Raising a 2-RDM bound without knowing the answer: 7 electrons in 6 orbitals of O=CH···H···SCH₃ with H1 1.11 Å from C2 and 2.62 Å from S

The reacting complex O=CH···H···SCH₃, with H1 1.11 Å from C2 and 2.62 Å from S, in a straight line. Its heavy atoms lie in the xy plane. Bond lengths in Å: C2–O 1.19. We keep 7 electrons in 6 localized ROHF/cc-pVDZ orbitals of the doublet, and freeze the other 34. Filled in the mean field: 1 = σ(H1–C2), 2 = p(O), 3 = πz(C2–O). Half filled: 4 = p(S). Empty: 5 = πz*(C2–O), 6 = σ*(H1–C2).

H = Σ h_pq E_pq + ½ Σ (pq|rs)(E_pq E_rs − δ_qr E_ps), where E_pq = a_p†a_q + b_p†b_q, and a and b annihilate up and down electrons. Our bounds are for this finite model, defined by these rounded integrals, with h_pq = h_qp, (pq|rs) = (qp|rs) = (rs|pq) and all others zero. Repulsion integrals under 3 were replaced by their mean field. All energies are in millihartree.
h11 = −2935, h22 = −3141, h33 = −3085, h44 = −1326, h55 = −2673, h66 = −2079, h12 = −123, h14 = −83, h16 = 217, h24 = 46, h26 = −69, h35 = 218, h46 = 128
(11|11) = 705, (11|22) = 308, (11|33) = 357, (11|44) = 193, (11|55) = 439, (11|66) = 635, (22|22) = 755, (22|33) = 582, (22|44) = 126, (22|55) = 502, (22|66) = 331, (33|33) = 582, (33|44) = 130, (33|55) = 533, (33|66) = 369, (44|44) = 464, (44|55) = 140, (44|66) = 200, (55|55) = 563, (55|66) = 443, (66|66) = 626
(12|12) = 5, (13|13) = 12, (14|14) = 5, (15|15) = 31, (16|16) = 152, (23|23) = 26, (25|25) = 15, (26|26) = 22, (35|35) = 159, (36|36) = 9, (46|46) = 6, (56|56) = 23
(11|12) = −12, (11|14) = 36, (11|16) = −8, (11|26) = −43, (11|35) = 93, (11|46) = −29, (22|12) = 20, (22|14) = 14, (22|16) = −51, (22|24) = −25, (22|26) = 74, (22|35) = −161, (22|46) = −20, (33|12) = 19, (33|14) = 18, (33|16) = −72, (33|24) = −16, (33|26) = 35, (33|35) = −93, (33|46) = −22, (44|12) = −6, (44|14) = −16, (44|16) = 28, (44|24) = 11, (44|26) = −10, (44|35) = 12, (44|46) = 28, (55|12) = 15, (55|14) = 25, (55|16) = −101, (55|24) = −12, (55|26) = 15, (55|35) = −4, (55|46) = −27, (66|12) = −9, (66|14) = 28, (66|26) = −40, (66|35) = 81, (66|46) = −29
(12|16) = −20, (13|15) = 19, (13|36) = −8, (13|56) = −14, (14|16) = −11, (14|35) = 7, (14|46) = −3, (15|36) = −13, (15|45) = 3, (15|56) = −23, (16|24) = 3, (16|26) = −9, (16|35) = −31, (16|46) = 9, (23|25) = −17, (23|56) = −6, (24|26) = −4, (24|35) = 8, (25|36) = −4, (26|35) = −44, (35|46) = −5, (36|56) = 12, (45|56) = −3

We want a good lower bound on the energy E of the lowest doublet, and will compare with a trial state only at the end. The variational 2-RDM (two-electron reduced density matrix) lower bound, or bootstrap, is a semidefinite program. Its unknowns are the one- and two-body moments (expectation values), and it minimizes ⟨H⟩ under conditions that the true state meets. The moments that it finds, the minimizer, need not be those of any state. They can be taken real, and averaged over spin rotations and the changes of orbitals' signs that leave H unchanged. For an open shell, averaging over rotations makes the program smaller but the bound weaker. We start with the sum rules ⟨N⟩ = 7, ⟨E_pq N⟩ = 7⟨E_pq⟩ and ⟨S²⟩ = ¾, and with ⟨O†O⟩ ≥ 0 for every O that removes two electrons (the P condition), adds two (Q) or moves one (G). At each step we try further conditions, going on to larger ones, up to a limit, if none gains much. We shortlist them by their results, and from that list keep the cheapest that gains at least nine tenths as much as the best.

For orbital 1, say, α1 = a1†a1, β1 = b1†b1, α1′ = 1 − α1, n1 = E11, m1 = 2 − n1, q1 = n1 − 1, S1 is its spin, and z1, s1 and d1 project on zero, single and double occupation. Numbers are computed in floating point unless they are called proved. Proved bounds are rounded outwards. Unproved energies and gains can be off by 1 in their last digit, as we round them so that they add up. Working uses the printed numbers, an expectation value given without working uses the unrounded moments, and a 0 may be a small number rounded.

Step 1. P, Q and G give −11866.404. We show a few of the moments, rounded, in units of 10⁻⁴.
moment | meaning | minimizer
n5 | electrons in πz*(C2–O) | 827
m3 | holes in πz(C2–O) | 781
n6 | electrons in σ*(H1–C2) | 216
m3n5 | holes in πz(C2–O) times electrons in πz*(C2–O) | 1497
m1n6 | holes in σ(H1–C2) times electrons in σ*(H1–C2) | 406
m1n5 | holes in σ(H1–C2) times electrons in πz*(C2–O) | 260
S4·S6 | spin correlation of p(S) and σ*(H1–C2) | −114
S4·S5 | spin correlation of p(S) and πz*(C2–O) | 96
S3·S4 | spin correlation of πz(C2–O) and p(S) | 49
E53² | a pair from πz(C2–O) to πz*(C2–O) | −3615
E61² | a pair from σ(H1–C2) to σ*(H1–C2) | −1888
E62E53 | electrons from p(O) to σ*(H1–C2) and from πz(C2–O) to πz*(C2–O) | 1405

Erdahl's T1 condition is ⟨O†O + OO†⟩ ≥ 0 for any sum O of products of three annihilators. The three-body terms cancel. T2 is like T1, but for products of a creator followed by two annihilators. The negative eigenvalues of the whole T1 matrix, over spin orbitals, add up to −1328 in those units, with most weight on products of the orbitals 156 (21%), 146 (18%), 345 (14%) and 126 (5%). Those of T2 add up to −5676, led by 3†16 (6%), 6†46 (5%), 1†26 (4%) and 6†56 (4%).

To find the numbered tests, we scan thousands of simple inequalities at the minimizer, and pick a few that it breaks, favouring short ones with a large estimated gain.

(1) Let T = S1 + S4 + S6, the spin of σ(H1–C2), p(S) and σ*(H1–C2), and X = s4 − s1 − s6. If just 4 is singly occupied, X = 1 and a spin is left over, so T² ≥ ¾. Otherwise X ≤ 0. So T² ≥ ¾X.
⟨T² − ¾X⟩ = ⟨(3/2) s1 + (3/2) s6 + 2 S1·S4 + 2 S1·S6 + 2 S4·S6⟩ = (3/2)(9) + (3/2)(19) + 2(−28) + 2(−1) + 2(−114) = −244, which is impossible.

(2) W = 3 S2·S6 + S4·S6 vanishes unless σ*(H1–C2) has an unpaired electron. If only orbital 2 has one too, W ≥ −9/4, and if only 4 has, W ≥ −¾. If both have, W is 1 in the quartet and −1 ± ½√7 in the doublets. So, rounding down, W ≥ −(19/8) s6.
⟨(19/8) s6 + 3 S2·S6 + S4·S6⟩ = (19/8)(19) + 3(−26) + (−114) ≈ −147, which is impossible.

Braces limit O to some orbitals. Three sets in braces give the orbitals for each of O's three factors. Doublet or quartet limits O to that spin. We can ask that a few orbitals have a positive reduced density matrix, with only the electron numbers and spins that the other orbitals can complete. Its higher moments are new unknowns, shared with any other condition on those orbitals.
A condition's cost is its number of Lagrange multipliers: one for an equation or inequality, and r(r + 1)/2 for each spin block with r rows, which makes 2034 for P, Q and G. Its least eigenvalue is that of its matrix at the current minimizer, in the moments' units, with a row for each distinct product of operators. Its gain is the rise in the bound when we add it and solve again. A density matrix has a row for each allowed state. Higher moments are chosen to make the least eigenvalue as large as possible, even where kept conditions share them.
To search for good orbitals for a type of condition, we estimate the gains of many choices, solve with up to three of the most promising, and list the best. Other candidates may just take the orbitals of a numbered test. In all we solve with 15 conditions, and list 8.
condition | cost | least eigenvalue | gain
(1) alone | 1 | – | 0.113
quartet T2 on {1,3,6}†{1,6}{2,6} | 45 | −24 | 0.618
quartet T2 on {1,2,6} | 45 | −25 | 0.511
(1) for every choice of orbitals | 60 | – | 0.125
density matrix of {2,4,6} | 104 | −4.5 | 0.545
(2) for every choice of orbitals | 120 | – | 0.503
T1 on {1}{2,4,6}{1,2,4,5,6} | 192 | −46 | 0.859
T1 on {1,3,5,6} | 220 | −37 | 1.041
We keep T1 on {1,3,5,6}, and the bound rises to −11865.363.

Step 2. From here on we mostly pick moments that have changed a lot, or that a test below depends on.
moment | meaning | last minimizer | minimizer
n6 | electrons in σ*(H1–C2) | 216 | 207
s4 | p(S) singly occupied | 9939 | 9948
q4n5 | excess electrons in p(S) times electrons in πz*(C2–O) | 126 | 36
S2·S4 | spin correlation of p(O) and p(S) | −3 | −32
E41E61 | electrons from σ(H1–C2) to p(S) and from σ(H1–C2) to σ*(H1–C2) | 55 | 138

The negative eigenvalues of T1 add up to −1271, led by 146 (19%), 345 (17%), 156 (11%) and 136 (10%). Those of T2 add up to −5226, led by 6†46 (6%), 5†45 (5%), 4†16 (5%) and 5†16 (5%).

(3) X = q4 + n5 − m3, the electrons in πz(C2–O), p(S) and πz*(C2–O) less 3, takes integer values, so X² ≥ X.
⟨X⟩ = ⟨q4 + n5 − m3⟩ = 49 + 826 − 777 = 98
⟨X²⟩ = ⟨1 + m3 + n5 + 2 z3 − s4 + 2 d5 − 2 m3q4 − 2 m3n5 + 2 q4n5⟩ = 10000 + 777 + 826 + 2(343) − 9948 + 2(371) − 2(51) − 2(1489) + 2(36) = 75
⟨½X(X − 1)⟩ = ½(75) − ½(98) = −11.5, which is impossible.

(4) The spin of σ*(H1–C2) can't pair fully with p(O) and p(S) at once. They have spin j ≤ 1, and its product with a spin ½ is at least −(j + 1)/2. So S6·(S2 + S4) ≥ −s6.
⟨s6 + S2·S6 + S4·S6⟩ = 17 + (−20) + (−117) = −120, which is impossible.

We solve with 13 conditions, and list 8.
condition | cost | least eigenvalue | gain
(4) alone | 1 | – | 0.354
(3) alone | 1 | – | 0.032
(4) for every choice of orbitals | 60 | – | 0.516
T1 on {1}{5,6}{1,2,3,4} | 126 | −41 | 0.652
T1 on {1}{2,4,6}{1,2,4,5,6} | 192 | −40 | 0.637
T1 on {1,2,4,6} | 220 | −46 | 0.955
quartet T2 on {2,3,5,6} | 300 | −27 | 1.015
quartet T2 on {2,6}†{1,2,3,6}{1,3,4,5,6} | 406 | −74 | 1.559
We keep quartet T2 on {2,6}†{1,2,3,6}{1,3,4,5,6}, and the bound rises to −11863.804.

Step 3.
moment | meaning | last minimizer | minimizer
m3n6 | holes in πz(C2–O) times electrons in σ*(H1–C2) | 90 | 86
S3·S4 | spin correlation of πz(C2–O) and p(S) | 45 | −27
S3·S6 | spin correlation of πz(C2–O) and σ*(H1–C2) | 5 | 12
S4·S6 | spin correlation of p(S) and σ*(H1–C2) | −117 | −12
E62E35 | electrons from p(O) to σ*(H1–C2) and from πz*(C2–O) to πz(C2–O) | −286 | −221

The negative eigenvalues of T1 add up to −594, led by 345 (19%), 156 (11%), 146 (11%) and 136 (8%). Those of T2 add up to −2813, led by 3†16 (6%), 5†45 (6%), 5†16 (5%) and 4†35 (5%).

(5) This tests the amplitude for moving two electrons from σ(H1–C2) and πz*(C2–O) to πz(C2–O) and σ*(H1–C2) with the T2 operators u = a3†a1a6, v = b3†a1b6 and w = b5†a6b6, writing (u,v) for ⟨u†v + vu†⟩.
(u,u) = ⟨α1α3′α6 + α1′α3α6′⟩ = ⟨α1′ − α1′α3′ − α1′α6 + α3′α6⟩ = 101 − 22 − 91 + 17 = 5
(v,v) = ⟨α1β3′β6 + α1′β3β6′⟩ = ⟨α1′ − α1′β3′ − α1′β6 + β3′β6⟩ = 101 − 27 − 91 + 17 = 0
(w,w) = ⟨β5′α6β6 + β5α6′β6′⟩ = ⟨β5 − β5α6 − β5β6 + α6β6⟩ = 398 − 37 − 31 + 86 = 416
(u,v) = ⟨a3†b6†b3a6⟩ = −8
(u,w) = ⟨−a3†b6†b5a1⟩ = −53
(v,w) = ⟨−a6†b3†b5a1⟩ = 3
For O = 7u + 6v + w, (O,O) = 49(5) + 36(0) + 416 + 84(−8) + 14(−53) + 12(3) = −717, which is impossible.

T2′ extends T2 by letting each of its two squares add its own single annihilators, on any of the same orbitals, to O.
We solve with 20 conditions, and list 9.
condition | cost | least eigenvalue | gain
(5) alone | 1 | – | 0.039
quartet T2 on {1,4,5} | 45 | −18 | 0.006
quartet T2 on {3,4,5}†{1,5,6}{2,5,6} | 171 | −20 | 0.066
T1 on {1,6}{1,2,6}{2,3,4,5,6} | 583 | −15 | 0.412
T2′ on {1,2,6} | 606 | −14 | 0.071
density matrix of {1,3,5,6} | 846 | −0.39 | 0.489
T1 on {1,2,3,5,6} | 875 | −15 | 0.658
quartet T2 on {1,2,3,4,5,6}†{1,3,5,6}{2,3,5,6} | 1830 | −23 | 0.689
all of T1 | 2695 | −76 | 1.185
We keep all of T1, and the bound rises to −11862.619.

Step 4.
moment | meaning | last minimizer | minimizer
m1n5 | holes in σ(H1–C2) times electrons in πz*(C2–O) | 130 | 57
S1·S4 | spin correlation of σ(H1–C2) and p(S) | −33 | 1
S3·S4 | spin correlation of πz(C2–O) and p(S) | −27 | 5
S4·S5 | spin correlation of p(S) and πz*(C2–O) | 44 | −2
E61E64 | electrons from σ(H1–C2) to σ*(H1–C2) and from p(S) to σ*(H1–C2) | 11 | −55

The negative eigenvalues of T2 add up to −284, led by 5†35 (8%), 3†35 (7%), 3†16 (6%) and 1†35 (5%).

We solve with 8 conditions, and list 5.
condition | cost | least eigenvalue | gain
quartet T2 on {1,3,5,6} | 300 | −1.5 | 0.016
density matrices of {1,2,4,6} and {2,3,5,6} | 1692 | −0.16 | 0.222
quartet T2 | 4095 | −3.6 | 0.173
T2′ on {1,2,3,5,6}†{1,5,6}{1,2,3,6} | 7140 | −5.1 | 0.166
T2 on {1,2,3,5,6}†{1,3,4,5,6}{1,2,3,4,5,6} | 18250 | −7.0 | 0.401
We keep T2 on {1,2,3,5,6}†{1,3,4,5,6}{1,2,3,4,5,6}, and the bound rises to −11862.218.

We stop here, as the conditions' gains have become small next to their total so far.

How much is still missing? The bound has risen by 4.186, while the sum of T2's negative eigenvalues, in units of 10⁻⁴, has gone from −5676 to −21. But that sum can't see what T2 itself misses, so a small one doesn't mean a small gap. To know, we need an upper bound.
A configuration lists the number of electrons in each orbital. The upper bound comes from a trial state, here the lowest doublet eigenvector, at −11861.894. Its main configurations, with their weights rounded down, are 222100 95.1%, 220120 3.3%, 022102 0.71%, 211111 0.24%, 221110 0.19%, 121111 0.13%. So the gap was 4.510 and is now 0.324, with 93% of it closed.

These four additions cost 21571. Leaving out each addition in turn would lose 0.000, 0.000, 0.029 and 0.401. So quartet T2 on {2,6}†{1,2,3,6}{1,3,4,5,6}, for one, could now be dropped. For comparison, P, Q and G would leave 0.829 with all of T1 at a cost of 2695, or 0.040 with all of T2′ at a cost of 30201.

For the member of the multiplet with Sz = S, which S₊ annihilates, instead of the average over rotations, P, Q and G alone would cost 5772 and leave an energy gap of 3.103.

For the conditions that we kept, the Lagrange multipliers write H as a constant plus terms with nonnegative expectation values (a sum-of-squares certificate, too long to print). Rounding them and the trial state, checking in exact arithmetic and rounding the result outwards proves −11862.219 ≤ E ≤ −11861.893.
Evaluating the certificate in the trial state shows where the remaining gap is, rounded so as to add up: 0.011 in P, 0.020 in Q, 0.115 in G, 0.031 in all of T1 and 0.147 in T2 on {1,2,3,5,6}†{1,3,4,5,6}{1,2,3,4,5,6}. The other conditions have under 0.001 each.